Ground-state phase diagram of the hard-core lattice gas on the fluorite lattice

The infinite fluorite lattice has sites (0,0,0) of type A and (1,1,−1), (1,1,1) of type B, repeated with periods (2,2,0), (2,0,2) and (0,2,2), with metric R² = x² + y² + z². Each site has an occupation n = 0 or 1, and H = Σ V nᵢnⱼ − Σ μ nᵢ, counting each pair once, with couplings labelled by symmetry class. No two particles may form a pair of class 1.

class | R² | example | pairs per site
1 | 3 | (0,0,0) to (1,1,1), A–B | 8/3
2 | 4 | (−1,1,1) to (1,1,1), B–B | 2
3 | 8 | (−1,−1,1) to (1,1,1), B–B | 4

Bound the ground-state energy per site, E₀, for all real V₂, V₃, μ_A and μ_B.

With spatial averages θ = ⟨n⟩ and P = ⟨nᵢnⱼ⟩, the energy per site is E = −(1/3)μ_A θ_A − (2/3)μ_B θ_B + 2V₂P₂ + 4V₃P₃. An inequality that holds in every state of a small cluster can be averaged over all the cluster's symmetry images. That makes it a linear constraint on these moments in any configuration, periodic or not. Below, a, b, c, … are the values on a cluster's sites, in order, and brackets give the classes of their pairs.

On the pair a (−1,−1,1), b (1,1,1) [types BB; in class 3], L₁ = ⟨a(1−b)⟩ = θ_B − P₃ ≥ 0.
On the right triangle a (1,−1,1), b (−1,1,1), c (1,1,1) [types BBB; ac, bc in class 2; ab in 3], the integer N = a+b−c has ⟨N⟩ = θ_B and ⟨N²⟩ = 3θ_B − 4P₂ + 2P₃, so N(N−1) ≥ 0 gives L₂ = θ_B − 2P₂ + P₃ ≥ 0.
On (0,0,0), (−1,−1,1), (1,1,1) [types ABB; ab, ac excluded; bc in 3], (a+b+c−1)(a+b+c−2) ≥ 0 gives L₃ = 1 − θ_A − 2θ_B + P₃ ≥ 0.
On (0,0,0), (−1,1,1), (1,1,1) [types ABB; ab, ac excluded; bc in 2], (a+b+c−1)(a+b+c−2) ≥ 0 gives L₄ = 1 − θ_A − 2θ_B + P₂ ≥ 0.
On the tetrahedron a (1,1,−1), b (1,−1,1), c (−1,1,1), d (1,1,1) [types BBBB; ad, bd, cd in 2; ab, ac, bc in 3], N = a+b+c−d has ⟨N⟩ = 2θ_B and ⟨N²⟩ = 4θ_B − 6P₂ + 6P₃, so N(N−1) ≥ 0 gives L₅ = θ_B − 3P₂ + 3P₃ ≥ 0.
On a (1,1,−1), b (0,0,0), c (1,−1,1), d (−1,1,1), e (1,1,1) [types BABBB; ab, bc, bd, be excluded; ae, ce, de in 2; ac, ad, cd in 3], N = a+b+c+d−e has ⟨N⟩ = θ_A + 2θ_B and ⟨N²⟩ = θ_A + 4θ_B − 6P₂ + 6P₃, so (N−1)(N−2) ≥ 0 gives L₆ = 1 − θ_A − θ_B − 3P₂ + 3P₃ ≥ 0.
On the centred tetrahedron a (−1,−1,−1), b (1,1,−1), c (0,0,0), d (1,−1,1), e (−1,1,1) [types BBABB; ac, bc, cd, ce excluded; ab, ad, ae, bd, be, de in 3], N = a+b+c+d+e has ⟨N⟩ = θ_A + 4θ_B and ⟨N²⟩ = θ_A + 4θ_B + 12P₃, so (N−1)(N−2) ≥ 0 gives L₇ = 1 − θ_A − 4θ_B + 6P₃ ≥ 0.
On a (0,0,0), b (−1,−1,1), c (1,−1,1), d (−1,1,1), e (1,1,1) [types ABBBB; ab, ac, ad, ae excluded; bc, bd, ce, de in 2; be, cd in 3], N = a+b+c+d+e has ⟨N⟩ = θ_A + 4θ_B and ⟨N²⟩ = θ_A + 4θ_B + 8P₂ + 4P₃, so (N−1)(N−2) ≥ 0 gives L₈ = 1 − θ_A − 4θ_B + 4P₂ + 2P₃ ≥ 0.
On the sites of L₇, N = a+b+2c+d+e has ⟨N⟩ = 2θ_A + 4θ_B and ⟨N²⟩ = 4θ_A + 4θ_B + 12P₃, so (N−2)(N−3) ≥ 0 gives L₉ = 3 − 3θ_A − 8θ_B + 6P₃ ≥ 0.
On the sites of L₈, N = 2a+b+c+d+e has ⟨N⟩ = 2θ_A + 4θ_B and ⟨N²⟩ = 4θ_A + 4θ_B + 8P₂ + 4P₃, so (N−2)(N−3) ≥ 0 gives L₁₀ = 3 − 3θ_A − 8θ_B + 4P₂ + 2P₃ ≥ 0.

These, with the obvious θ_A ≥ 0, P₂ ≥ 0 and P₃ ≥ 0, enclose a polytope with 10 vertices. As E is linear, its least value at a vertex bounds E₀ from below.

vertex | k with Lₖ = 0 | θ_A | θ_B | P₂ | P₃ | E
I | 1, 2, 3, 4, 5, 6, 7, 8, 9, 10 | 1 | 0 | 0 | 0 | −μ_A/3
II | 1, 2, 3, 4, 6 | 0 | 1 | 1 | 1 | (6V₂ + 12V₃ − 2μ_B)/3
III | 1, 4, 8, 10 | 0 | 1/2 | 0 | 1/2 | (6V₃ − μ_B)/3
IV | 1, 2, 5 | 0 | 0 | 0 | 0 | 0
V | 2, 5, 6, 7, 9 | 0 | 1/2 | 1/3 | 1/6 | (2V₂ + 2V₃ − μ_B)/3
VI | 7, 8, 9, 10 | 0 | 1/2 | 1/6 | 1/6 | (V₂ + 2V₃ − μ_B)/3
VII | 3, 6, 9 | 0 | 3/4 | 7/12 | 1/2 | (7V₂ + 12V₃ − 3μ_B)/6
VIII | 3, 4, 9, 10 | 0 | 3/4 | 1/2 | 1/2 | (2V₂ + 4V₃ − μ_B)/2
IX | 5, 7 | 0 | 1/4 | 1/12 | 0 | (V₂ − μ_B)/6
X | 7, 8 | 0 | 1/4 | 0 | 0 | −μ_B/6

Periodic structures realize these:
I: particles on type A and vacancies on type B.
II: vacancies on type A and particles on type B.
III: particles only where x + y + z ≡ 3 mod 4 (3-site cell, space group F-43m).
IV: the empty lattice.
V: particles only where y ≡ 1 mod 4 (6-site cell, space group P4/nmm).
VI: particles only at (1,1,1), (1,3,1), with periods (2,0,2), (2,0,−2), (0,4,0) (6-site cell, space group P4₂/mmc).
VII: particles only at (1,1,1), (3,1,1), (1,3,1), (3,3,1), (1,1,3), (3,1,3), with periods (4,0,0), (0,4,0), (0,0,4) (12-site cell, space group P4₂/mcm).
VIII: particles only at (1,1,1), (1,3,1), (3,3,1), (1,1,3), (3,1,3), (3,3,3), with periods (4,0,0), (0,4,0), (0,0,4) (12-site cell, space group Pn-3m).
IX: particles only at (1,1,1), (3,1,1), with periods (4,0,0), (0,4,0), (0,0,4) (12-site cell, space group P4₂/mcm).
X: particles only at (1,1,1), (3,3,3), with periods (4,0,0), (0,4,0), (0,0,4) (12-site cell, space group Pn-3m).

As all 10 are realized, the bound is always exact. A realized vertex is a ground state wherever no adjacent vertex (in brackets) is lower, for example:
VIII: 3μ_B ≥ 6V₂ + 12V₃ + 2μ_A (I), 6V₂ + 12V₃ ≥ μ_B (II), μ_B ≥ 6V₂ (III), μ_B ≥ 4V₂ + 8V₃ (VI), V₂ ≥ 0 (VII).
IX: μ_B ≥ V₂ + 2μ_A (I), μ_B ≥ V₂ (IV), 3V₂ + 4V₃ ≥ μ_B (V), V₂ ≤ 0 (X).
X: μ_B ≥ 2μ_A (I), 12V₃ ≥ μ_B (III), μ_B ≥ 0 (IV), 2V₂ + 4V₃ ≥ μ_B (VI), V₂ ≥ 0 (IX).

The last table starts from the box in which each moment has its own range, and admits the Lₖ by cluster size. It counts the region's vertices and those that a structure realizes. The searches whose results were kept took 0.03 s, with candidate clusters and inequalities already listed.

inequalities | vertices | realized | relative volume
none | 16 | 3 | 84.3
up to 2 sites | 12 | 3 | 42.1
up to 3 sites | 6 | 4 | 1.32
up to 4 sites | 7 | 4 | 1.29
up to 5 sites | 10 | 10 | 1.00